BC₃²²⁺ as a rectangle, lowest π state: a lower bound from the local energy, built term by term

An electron moves around these fixed nuclei, with positions (x, y, z) in bohr:
  1: charge 5 at (0.469, 0.335, 0)
  2: charge 6 at (0.469, −0.265, 0)
  3: charge 6 at (−0.371, 0.335, 0)
  4: charge 6 at (−0.371, −0.265, 0)
E is the lowest level that is odd in z. In atomic units, without the constant repulsion between the nuclei, H = −∇²/2 + V, where V is the sum over the nuclei of −(charge)/(distance from the nucleus). The lowest such state is χ = z times a positive function, as it has no nodes beyond those that its symmetry forces. Since ∇²χ = 0, ∇²(χf) = χΔf, where Δf = ∇²f + 2∇χ·∇f/χ.
A variational calculation with many Gaussians gives E ≈ −25.89 (computed). The task is to prove a lower bound without a basis set.

Terms that are alike share a coefficient, and are written as sums:
  Σ is over all the nuclei
  Σ_A is over nucleus 1
  Σ_B is over nucleus 2
  Σ_C is over nucleus 3
  Σ_D is over nucleus 4
  Σ_K is over the pair (1, 2), 0.60 apart
  Σ_L is over the pair (3, 4), 0.60 apart
  Σ_M is over the pair (1, 3), 0.84 apart
  Σ_N is over the pair (2, 4), 0.84 apart
  Σ_O is over the pair (1, 4), 1.0 apart
  Σ_P is over the pair (2, 3), 1.0 apart
Inside a sum, a is the electron's distance from the first nucleus and b from the second. So |∇a| = 1 and Δa = 4/a, and c = ∇a·∇b is the cosine of the angle between the directions to the two nuclei. Also r² = x² + y² + z².

The local energy of φ = χ exp(−S) is
  W = Hφ/φ = V + ΔS/2 − |∇S|²/2.
For any state ψ of this symmetry, integration by parts gives ⟨ψ|H − W|ψ⟩ = ∫|∇ψ − ψ∇φ/φ|²/2 ≥ 0, so E ≥ inf W (Barta's inequality). Here S must be finite inside the region. It may have cusps, but no kink across a surface, which would add a delta function to W. W is concave in the coefficients of S, so optimizing them is a convex problem with one constraint for each configuration, and only a few constraints are active. Adding a multiple of f to S changes W at the rate Δf/2 − ∇S·∇f. It can raise the best bound by at most its coefficient times the sum of these rates, weighted by the active constraints' Lagrange multipliers. Limits are for ε → 0⁺. Where W diverges, the constraint is that its leading coefficient is not negative, and the rates are those of that coefficient. The rates use the printed coefficients. Multipliers and optimized values are only computed. The multipliers add up to 1, apart from those where W diverges, and negligible ones are left out. “Proved” means that W ≥ the bound was verified for all configurations by interval arithmetic on boxes, with 1/r as a coordinate far away, and with each pole bounded through its coefficient. Proved bounds are rounded down, and the gaps and their percentages come from the bounds and E as printed.

Start with S = α Σ_A(a) + β Σ_B(a) + γ Σ_C(a) + δ Σ_D(a), a product of orbitals on all the nuclei. W's poles at the nuclei must not be negative, so α ≥ 5/2, β ≥ 3, γ ≥ 3 and δ ≥ 3. But far away all the ∇a are parallel, so |∇S|² tends to at least 529/4, and the best bound is only −529/8. S needs each cusp only near its own nucleus.

Each new term comes from a scan of simple ones, with additive constants sized from the variational calculation. Every candidate in turn is added, with all the coefficients roughly optimized, and one is picked by how close its bound comes to the computed E, with a penalty for a long formula. The other candidates shown are sampled afterwards, favouring those that gain, but leaving out any that beat it or nearly tie. Pairs of the candidates shown are tried too, though some may be skipped. A pair is kept only if it looks clearly better than those tried that include the term picked and have no tiny coefficient. The search also tries dropping a term that it added earlier, or changing any additive constant in it. These tries are reported only when they are adopted.

Round 1. About 470 candidates are tried for a term ηf, including these:
  f = Σ_K((a − b)²/(a + b)²), Δf = Σ_K(8(a − b)/(a(a + b)²) − 8(a − b)/(b(a + b)²) + 4(1 − c)/(a + b)² − 8(a − b)²/(a(a + b)³) − 8(a − b)²/(b(a + b)³) + 12(1 + c)(a − b)²/(a + b)⁴).
  f = x²/(0.5 + r²), Δf = 2/(0.5 + r²) − 18x²/(0.5 + r²)² + 8r²x²/(0.5 + r²)³.
  f = Σ_N(ln(0.5 + ab)), Δf = Σ_N(4a/(b(0.5 + ab)) + 4b/(a(0.5 + ab)) + 2c/(0.5 + ab) − a²/(0.5 + ab)² − b²/(0.5 + ab)² − 2abc/(0.5 + ab)²).
  f = Σ_M(1/(0.5 + ab)), Δf = Σ_M(−4a/(b(0.5 + ab)²) − 4b/(a(0.5 + ab)²) − 2c/(0.5 + ab)² + 2a²/(0.5 + ab)³ + 2b²/(0.5 + ab)³ + 4abc/(0.5 + ab)³).
  f = ln(Σ_A(exp(−1.5a)) + Σ_B(exp(−1.5a)) + Σ_C(exp(−1.5a)) + 1.5 Σ_D(exp(−1.5a))).
With all the coefficients optimized again:
  f | best η | bound
  Σ_K((a − b)²/(a + b)²) | −0.80 | −50.3
  x²/(0.5 + r²) | no gain (meaning under about 1% of what is left to gain)
  Σ_N(ln(0.5 + ab)) | 3.4 | −40.3
  Σ_M(1/(0.5 + ab)) | −2.2 | −44.2
  ln(Σ_A(exp(−1.5a)) + Σ_B(exp(−1.5a)) + Σ_C(exp(−1.5a)) + 1.5 Σ_D(exp(−1.5a))) | −3.9 | −26.4
Keep ln(Σ_A(exp(−1.5a)) + Σ_B(exp(−1.5a)) + Σ_C(exp(−1.5a)) + 1.5 Σ_D(exp(−1.5a))), so that S = α Σ_A(a) + β Σ_B(a) + γ Σ_C(a) + δ Σ_D(a) + η ln(Σ_A(exp(−1.5a)) + Σ_B(exp(−1.5a)) + Σ_C(exp(−1.5a)) + 1.5 Σ_D(exp(−1.5a))).
With η = −3.9, δ = −0.55, γ = 0.57, β = 0.48 and α = −0.35, E ≥ −26.45 is proved, which leaves a gap of 0.56 to the computed E.
At the optimum, the active constraints are:
  (1) (−0.18, 0.04, 0.42), 0.55 from nuclei 3 and 4: multiplier 0.82
  (2) (0.67, −0.46, 0), 0.28 from nucleus 2: multiplier 0.12
  (3) (0.57, 0.42, 0), 0.13 from nucleus 1: multiplier 0.03
  (4) (−0.59, 0.52, 0), 0.29 from nucleus 3: multiplier 0.02
  (5) (−0.48, −0.4, 0), 0.17 from nucleus 4: multiplier 0.01

Round 2. About 430 candidates are tried for a term ζf, including these:
  f = (x³ − 3xy²)/(0.05 + r²)², Δf = −44x³/(0.05 + r²)³ + 132xy²/(0.05 + r²)³ + 24r²x³/(0.05 + r²)⁴ − 72r²xy²/(0.05 + r²)⁴.
  f = z²/(0.5 + r²)², Δf = 6/(0.5 + r²)² − 36z²/(0.5 + r²)³ + 24r²z²/(0.5 + r²)⁴.
  f = Σ_M(a/(a + b)), Δf = Σ_M(4/(a(a + b)) − 2(3 + c)/(a + b)² − 4a/(b(a + b)²) + 4a(1 + c)/(a + b)³).
  f = Σ_L(ln(0.05 + (a − b)²)), Δf = Σ_L(8(a − b)/(a(0.05 + (a − b)²)) − 8(a − b)/(b(0.05 + (a − b)²)) + 4(1 − c)/(0.05 + (a − b)²) + 8(a − b)²(c − 1)/(0.05 + (a − b)²)²).
  f = Σ_N(a/(a + b)), Δf = Σ_N(4/(a(a + b)) − 2(3 + c)/(a + b)² − 4a/(b(a + b)²) + 4a(1 + c)/(a + b)³).
  f = Σ_L((a − b)⁴), Δf = Σ_L(16(a − b)³/a − 16(a − b)³/b + 24(1 − c)(a − b)²).
  f = Σ_K(1/(a² + b²)), Δf = Σ_K(−20/(a² + b²)² + 8a²/(a² + b²)³ + 8b²/(a² + b²)³ + 16abc/(a² + b²)³).
With all the coefficients optimized again:
  f | rates at (1), (2), (3), (4), (5) | weighted sum | best ζ | bound
  (x³ − 3xy²)/(0.05 + r²)² | 1.9, 5.9, 8.9, −7.8, −18 | 2.2 | no gain
  z²/(0.5 + r²)² | −4.4, 2.2, 3.0, 2.4, 3.8 | −3.2 | −0.053 | −26.30
  Σ_M(a/(a + b)) | −0.15, −0.028, 7.1, −0.59, 0.016 | 0.075 | 0.12 | −26.42
  Σ_L(ln(0.05 + (a − b)²)) | 24, −5.7, −6.6, −13, −25 | 18 | 0.0042 | −26.38
  Σ_N(a/(a + b)) | −0.11, 0.69, 0.15, 0.072, −3.9 | −0.040 | no gain
  Σ_L((a − b)⁴) | 0.00021, 0.0026, 0.019, −1.6, −5.4 | −0.085 | no gain
  Σ_K(1/(a² + b²)) | 2.4, 13, 9.3, 2.7, 3.2 | 3.9 | 0.0049 | −26.40
Keep z²/(0.5 + r²)², so that S = α Σ_A(a) + β Σ_B(a) + γ Σ_C(a) + δ Σ_D(a) + η ln(Σ_A(exp(−1.5a)) + Σ_B(exp(−1.5a)) + Σ_C(exp(−1.5a)) + 1.5 Σ_D(exp(−1.5a))) + ζz²/(0.5 + r²)².
With ζ = −0.05, η = −4.1, δ = −0.688, γ = 0.57, β = 0.47 and α = −0.433, E ≥ −26.32 is proved, which leaves a gap of 0.43.
At the optimum, the active constraints are:
  (1) (−0.2589, −0.0171, 0.4067), 0.49 from nucleus 4: multiplier 0.55
  (2) (−0.46, 0.36, 0.4), 0.41 from nucleus 3: multiplier 0.21
  (3) (0.63, −0.47, 0.24), 0.35 from nucleus 2: multiplier 0.11
  (4) (0, 0.01, 0), 0.46 from nucleus 4: multiplier 0.09
  (5) (−0.49, −0.45, 0), 0.22 from nucleus 4: multiplier 0.04

Round 3. About 430 candidates are tried for a term κf, including these:
  f = Σ_O((a − b)³), Δf = Σ_O(−12a²/b + 48a + 12b²/a − 48b − 12ac + 12bc).
  f = Σ_P((a − b)²/(a + b)²), Δf = Σ_P(8(a − b)/(a(a + b)²) − 8(a − b)/(b(a + b)²) + 4(1 − c)/(a + b)² − 8(a − b)²/(a(a + b)³) − 8(a − b)²/(b(a + b)³) + 12(1 + c)(a − b)²/(a + b)⁴).
  f = Σ_P(ab/(0.2 + a + b)), Δf = Σ_P(4a/(b(0.2 + a + b)) + 4b/(a(0.2 + a + b)) + 2c/(0.2 + a + b) − 2a(3 + c)/(0.2 + a + b)² − 2b(3 + c)/(0.2 + a + b)² + 4ab(1 + c)/(0.2 + a + b)³).
One more from the sample is left out, because its weighted sum of rates is unreliable.
With all the coefficients optimized again:
  f | rates at (1), (2), (3), (4), (5) | weighted sum | best κ | bound
  Σ_O((a − b)³) | 1.85, 0.993, −0.651, 1.31, −22.5 | 0.37 | no gain
  Σ_P((a − b)²/(a + b)²) | 0.85, 0.26, 0.15, 3.7, 0.55 | 0.89 | 0.19 | −26.18
  Σ_P(ab/(0.2 + a + b)) | −0.12, −0.31, −0.28, 1.1, −1.3 | −0.11 | −1.4 | −26.26
Keep Σ_P((a − b)²/(a + b)²), so that S = α Σ_A(a) + β Σ_B(a) + γ Σ_C(a) + δ Σ_D(a) + η ln(Σ_A(exp(−1.5a)) + Σ_B(exp(−1.5a)) + Σ_C(exp(−1.5a)) + 1.5 Σ_D(exp(−1.5a))) + ζz²/(0.5 + r²)² + κ Σ_P((a − b)²/(a + b)²).
With κ = 0.2, ζ = −0.09, η = −4.5, δ = −1, γ = 0.595, β = 0.48 and α = −0.66, E ≥ −26.19 is proved, which leaves a gap of 0.30.
At the optimum, the active constraints are:
  (1) (0.42, 0.07, 0.42), 0.50 from nucleus 1: multiplier 0.38
  (2) (−0.4, 0.21, 0.45), 0.47 from nucleus 3: multiplier 0.37
  (3) (−0.38, −0.29, 0.35), 0.35 from nucleus 4: multiplier 0.15
  (4) (−0.08, −0.03, 0), 0.37 from nucleus 4: multiplier 0.1
  (5) (0.469 + ε, −0.265, 0), on nucleus 2: εW → 2β − 1.47η − 7.75κ − 6 (to three digits), multiplier 0.097

Round 4. About 430 candidates are tried for a term νf, including these:
  f = y/√(0.5 + r²), Δf = 3r²y/((0.5 + r²)²√(0.5 + r²)) − 7y/((0.5 + r²)√(0.5 + r²)).
  f = Σ_B(ln(0.05 + a²)), Δf = Σ_B(10/(0.05 + a²) − 4a²/(0.05 + a²)²).
  f = ln(Σ(1/(2 + a)²)), for which, with m for the sum, ∇m = Σ((−2/(2 + a)³)∇a), Δm = Σ(6/(2 + a)⁴ − 8/(a(2 + a)³)) and Δf = Δm/m − |∇m|²/m².
  f = ln(Σ_A(exp(−3a)) + Σ_B(exp(−3a)) + 1.5 Σ_C(exp(−3a)) + Σ_D(exp(−3a))).
  f = z²/(0.2 + r²)², Δf = 6/(0.2 + r²)² − 36z²/(0.2 + r²)³ + 24r²z²/(0.2 + r²)⁴.
  f = Σ_K((a − b)²), Δf = Σ_K(20 − 8a/b − 8b/a − 4c).
  f = xy/(0.5 + r²)², Δf = 24r²xy/(0.5 + r²)⁴ − 36xy/(0.5 + r²)³.
With all the coefficients optimized again:
  f | rates at (1), (2), (3), (4), (5) | weighted sum | best ν | bound
  y/√(0.5 + r²) | −0.496, −1.04, 2.26, 0.507, 0 | −0.18 | no gain
  Σ_B(ln(0.05 + a²)) | −0.62, −4.0, −2.9, 9.6, 0 | −1.2 | −0.020 | −26.166
  ln(Σ(1/(2 + a)²)) | 0.24, 0.78, 0.38, −2.8, −0.79 | 0.080 | 1.5 | −26.125
  ln(Σ_A(exp(−3a)) + Σ_B(exp(−3a)) + 1.5 Σ_C(exp(−3a)) + Σ_D(exp(−3a))) | 1.24, 2.20, 0.361, −8.25, −4.57 | 0.071 | no gain
  z²/(0.2 + r²)² | −1.9, −1.1, 0.56, 70, 0 | 6.0 | 0.0093 | −26.149
  Σ_K((a − b)²) | 1.3, 0.24, −0.038, 0.84, −2.4 | 0.43 | 0.040 | −26.168
  xy/(0.5 + r²)² | −0.55, 1.1, −2.2, −0.31, 0 | −0.16 | −0.057 | −26.176
Keep ln(Σ(1/(2 + a)²)), so that S = α Σ_A(a) + β Σ_B(a) + γ Σ_C(a) + δ Σ_D(a) + η ln(Σ_A(exp(−1.5a)) + Σ_B(exp(−1.5a)) + Σ_C(exp(−1.5a)) + 1.5 Σ_D(exp(−1.5a))) + ζz²/(0.5 + r²)² + κ Σ_P((a − b)²/(a + b)²) + ν ln(Σ(1/(2 + a)²)).
With ν = 1.48, κ = 0.14, ζ = −0.057, η = −4.8, δ = −0.846, γ = 0.73, β = 0.61 and α = −0.465, E ≥ −26.14 is proved, which leaves a gap of 0.25.
At the optimum, the active constraints with the largest multipliers, apart from those where W diverges, are:
  (1) (−0.37, 0.17, 0.48), 0.51 from nucleus 3: multiplier 0.516
  (2) (0.35, 0.12, 0.31), 0.40 from nucleus 1: multiplier 0.19
  (3) (0.47, −0.24, 0.46), 0.46 from nucleus 2: multiplier 0.16
  (4) (−0.11, −0.05, 0), 0.34 from nucleus 4: multiplier 0.09

Round 5. About 420 candidates are tried for a term τf, including these:
  f = Σ_N(ln(0.2 + (a − b)²)), Δf = Σ_N(8(a − b)/(a(0.2 + (a − b)²)) − 8(a − b)/(b(0.2 + (a − b)²)) + 4(1 − c)/(0.2 + (a − b)²) + 8(a − b)²(c − 1)/(0.2 + (a − b)²)²).
  f = Σ_B(1/(0.05 + a²)), Δf = Σ_B(8a²/(0.05 + a²)³ − 10/(0.05 + a²)²).
  f = Σ_O(1/(a² + b²)), Δf = Σ_O(−20/(a² + b²)² + 8a²/(a² + b²)³ + 8b²/(a² + b²)³ + 16abc/(a² + b²)³).
  f = y/(0.5 + r²), Δf = 8r²y/(0.5 + r²)³ − 14y/(0.5 + r²)².
With all the coefficients optimized again:
  f | best τ | bound
  Σ_N(ln(0.2 + (a − b)²)) | −0.014 | −26.100
  Σ_B(1/(0.05 + a²)) | 0.00062 | −26.121
  Σ_O(1/(a² + b²)) | −0.013 | −26.123
  y/(0.5 + r²) | −0.016 | −26.121
Keep Σ_N(ln(0.2 + (a − b)²)), so that S = α Σ_A(a) + β Σ_B(a) + γ Σ_C(a) + δ Σ_D(a) + η ln(Σ_A(exp(−1.5a)) + Σ_B(exp(−1.5a)) + Σ_C(exp(−1.5a)) + 1.5 Σ_D(exp(−1.5a))) + ζz²/(0.5 + r²)² + κ Σ_P((a − b)²/(a + b)²) + ν ln(Σ(1/(2 + a)²)) + τ Σ_N(ln(0.2 + (a − b)²)).
With τ = −0.014, ν = 1.4, κ = 0.14, ζ = −0.053, η = −4.71, δ = −0.81, γ = 0.75, β = 0.62 and α = −0.453, E ≥ −26.11 is proved, which leaves a gap of 0.22.

Round 6. About 420 candidates are tried for a term ξf, including these:
  f = Σ_N((a − b)²), Δf = Σ_N(20 − 8a/b − 8b/a − 4c).
  f = Σ_P(1/(0.05 + ab)), Δf = Σ_P(−4a/(b(0.05 + ab)²) − 4b/(a(0.05 + ab)²) − 2c/(0.05 + ab)² + 2a²/(0.05 + ab)³ + 2b²/(0.05 + ab)³ + 4abc/(0.05 + ab)³).
  f = Σ_P(ln(0.05 + ab)), Δf = Σ_P(4a/(b(0.05 + ab)) + 4b/(a(0.05 + ab)) + 2c/(0.05 + ab) − a²/(0.05 + ab)² − b²/(0.05 + ab)² − 2abc/(0.05 + ab)²).
  f = Σ_M(b/(2 + a)), Δf = Σ_M(4/(b(2 + a)) − 4b/(a(2 + a)²) − 2c/(2 + a)² + 2b/(2 + a)³).
With all the coefficients optimized again:
  f | best ξ | bound
  Σ_N((a − b)²) | no gain
  Σ_P(1/(0.05 + ab)) | −0.0059 | −26.059
  Σ_P(ln(0.05 + ab)) | 0.034 | −26.072
  Σ_M(b/(2 + a)) | no gain
Keep Σ_P(1/(0.05 + ab)), so that S = α Σ_A(a) + β Σ_B(a) + γ Σ_C(a) + δ Σ_D(a) + η ln(Σ_A(exp(−1.5a)) + Σ_B(exp(−1.5a)) + Σ_C(exp(−1.5a)) + 1.5 Σ_D(exp(−1.5a))) + ζz²/(0.5 + r²)² + κ Σ_P((a − b)²/(a + b)²) + ν ln(Σ(1/(2 + a)²)) + τ Σ_N(ln(0.2 + (a − b)²)) + ξ Σ_P(1/(0.05 + ab)).
With ξ = −0.006, τ = −0.014, ν = 1.5, κ = 0.245, ζ = −0.066, η = −4.89, δ = −0.95, γ = 0.75, β = 0.614 and α = −0.53, E ≥ −26.066 is proved, which leaves a gap of 0.18.

In all, S = −0.53 Σ_A(a) + 0.614 Σ_B(a) + 0.75 Σ_C(a) − 0.95 Σ_D(a) − 4.89 ln(Σ_A(exp(−1.5a)) + Σ_B(exp(−1.5a)) + Σ_C(exp(−1.5a)) + 1.5 Σ_D(exp(−1.5a))) − 0.066z²/(0.5 + r²)² + 0.245 Σ_P((a − b)²/(a + b)²) + 1.5 ln(Σ(1/(2 + a)²)) − 0.014 Σ_N(ln(0.2 + (a − b)²)) − 0.006 Σ_P(1/(0.05 + ab))
gives E ≥ −26.066. The gap is 0.68% of the binding energy, −E.